The mixture A₄B₃C₂ in a one-dimensional trap, with Gaussian forces

Four bosons A of mass 1, three bosons B of mass 3 and two bosons C of mass 2 move in ℝ, each with p²/2m + ½mx² (ħ = ω = 1). A pair at distance r has V = −0.2 exp(−r²/2.25) for AA, V = 0.2 exp(−r²/2.25) for AB, V = 0.4 exp(−r²/2.25) for AC, V = 0.2 exp(−r²/2.25) for BB, V = −0.2 exp(−r²/2.25) for BC and V = 0.2 exp(−r²/2.25) for CC. E is the ground-state energy.

Bounds, including those on the pairs' levels, are rounded outwards (lower ones down, upper ones up). The gap and percentages come from the printed numbers.

The total mass is 4 + 9 + 4 = 17. Post's identity makes H − 1/2 a sum of pair terms ½wp² + ½kr² + V, with k = mm′/17 and w = (m + m′)²/(17mm′). Bazley's projection certifies their levels.
pair | number | k | w | √(wk) | first order | level ≥
AA | 6 | 1/17 | 4/17 | 0.1176 | 0.0588 − 0.1455 | −0.0952
AB | 12 | 3/17 | 16/51 | 0.23529 | 0.1176 + 0.1585 | 0.2715
AC | 8 | 2/17 | 9/34 | 0.17647 | 0.0882 + 0.3098 | 0.3622
BB | 3 | 9/17 | 4/17 | 0.3529 | 0.1765 + 0.1757 | 0.3508
BC | 6 | 6/17 | 25/102 | 0.2941 | 0.1471 − 0.1708 | −0.0255
CC | 1 | 4/17 | 4/17 | 0.23529 | 0.1176 + 0.1664 | 0.2807
So E ≥ 0.5 − 6 × 0.0952 + 12 × 0.2715 + 8 × 0.3622 + 3 × 0.3508 − 6 × 0.0255 + 0.2807 = 7.2645.

The internal kinetic energy of A₄, B₃ and C₂ can be reshared, since any normalized mix of pᵢ − P/N, pⱼ − P′/N′ and two species' relative momentum is conjugate to r, with P and P′ their total momenta. A share s from N bosons of total mass M gives like pairs w = 4s/M, and n unlike pairs √w = Σ√(s(N − 1)²/Mn) + √((M + M′)²/17MM′n). A gives 0.57 (was 4/17) to AA, 0.33 (was 9/17) to AB and 0.1 (was 4/17) to AC; B gives 0.15 (was 4/17) to AB, 0.48 (was 9/17) to BB and 0.37 (was 4/17) to BC; C gives 0.09 (was 4/17) to AC, 0.76 (was 9/17) to BC and 0.15 (was 4/17) to CC (0.96 s to optimize).
pair | w, rounded down | √(wk) | first order | level ≥
AA | 0.57 × 1 ≥ 0.57000 | 0.1831 | 0.0916 − 0.1295 | −0.0457
AB | [√(0.33 × 3/16) + √(0.15 × 1/27) + √(169/7344)]² ≥ 0.22560 | 0.1995 | 0.0998 + 0.1632 | 0.2582
AC | [√(0.1 × 9/32) + √(0.09 × 1/32) + √(1/34)]² ≥ 0.15384 | 0.1345 | 0.0673 + 0.3257 | 0.3502
BB | 0.48 × 4/9 ≥ 0.21333 | 0.33606 | 0.1680 + 0.1766 | 0.3434
BC | [√(0.37 × 2/27) + √(0.76 × 1/24) + √(169/3672)]² ≥ 0.31140 | 0.3315 | 0.1658 − 0.1680 | −0.0040
CC | 0.15 × 1 ≥ 0.15000 | 0.18787 | 0.0939 + 0.1718 | 0.2624
Now E ≥ 0.5 − 6 × 0.0457 + 12 × 0.2582 + 8 × 0.3502 + 3 × 0.3434 − 6 × 0.0040 + 0.2624 = 7.3944.

From above take exp(−½Σar²), with a = 0.11 for AA, 0.13 for AB, 0.03 for AC, 0.48 for BB, 0.42 for BC and 0.2 for CC. A pair has ⟨r²⟩ = (1/2)R and ⟨exp(−r²/2.25)⟩ = (1 + R/2.25)^(−1/2), where R is its resistance in a network of conductances a. Modes within A have stiffness 4 × 0.11 + 3 × 0.13 + 2 × 0.03 = 0.89, within B have stiffness 4 × 0.13 + 3 × 0.48 + 2 × 0.42 = 2.8 and within C have stiffness 4 × 0.03 + 3 × 0.42 + 2 × 0.2 = 1.78. Energies are rounded up.
pair | R | (1/4)a(1/m + 1/m′) | (1/4)kR | ⟨V⟩ | all such pairs
AA | 2/0.89 ≈ 2.247 | 0.05500 | 0.03305 | −0.14146 | −0.32046
AB | (3/4)/0.89 + (2/3)/2.8 + 1/1.77913 ≈ 1.64286 | 0.04334 | 0.07248 | 0.15206 | 3.21456
AC | (3/4)/0.89 + (1/2)/1.78 + 1/1.2035 ≈ 1.9545 | 0.01125 | 0.05749 | 0.29262 | 2.89088
BB | 2/2.8 ≈ 0.7143 | 0.08000 | 0.09454 | 0.17425 | 1.04637
BC | (2/3)/2.8 + (1/2)/1.78 + 1/2.728 ≈ 0.88556 | 0.08750 | 0.07814 | −0.16941 | −0.02262
CC | 2/1.78 ≈ 1.1236 | 0.05000 | 0.06610 | 0.16334 | 0.27944
With the centre of mass, E ≤ 7.5882.

So 7.3944 ≤ E ≤ 7.5882. The gap 0.1938 is 2.9% of the trial state's Σ|⟨V⟩| = 6.72, and resharing closed 40% of Post's. Gaussians of the unrounded widths overshoot the reshared levels by totals of 0.0042 for AA, 0.0081 for AB, 0.1567 for AC, 0.0002 for BB, 0.0038 for BC and 0.0004 for CC, leaving 0.0204 for the trial state's extra kinetic energy and rounding. Repulsion wins, as E is above the free 4.5.

Changing only AB gives:
V for AB | A's share to AB | Post | reshared | upper
−0.2 exp(−r²/2.25) | 0.564 | 3.474 | 3.576 | 3.834
0.1 exp(−r²/2.25) | 0.4 | 6.356 | 6.464 | 6.671
0.4 exp(−r²/2.25) | 0.196 | 8.961 | 9.149 | 9.361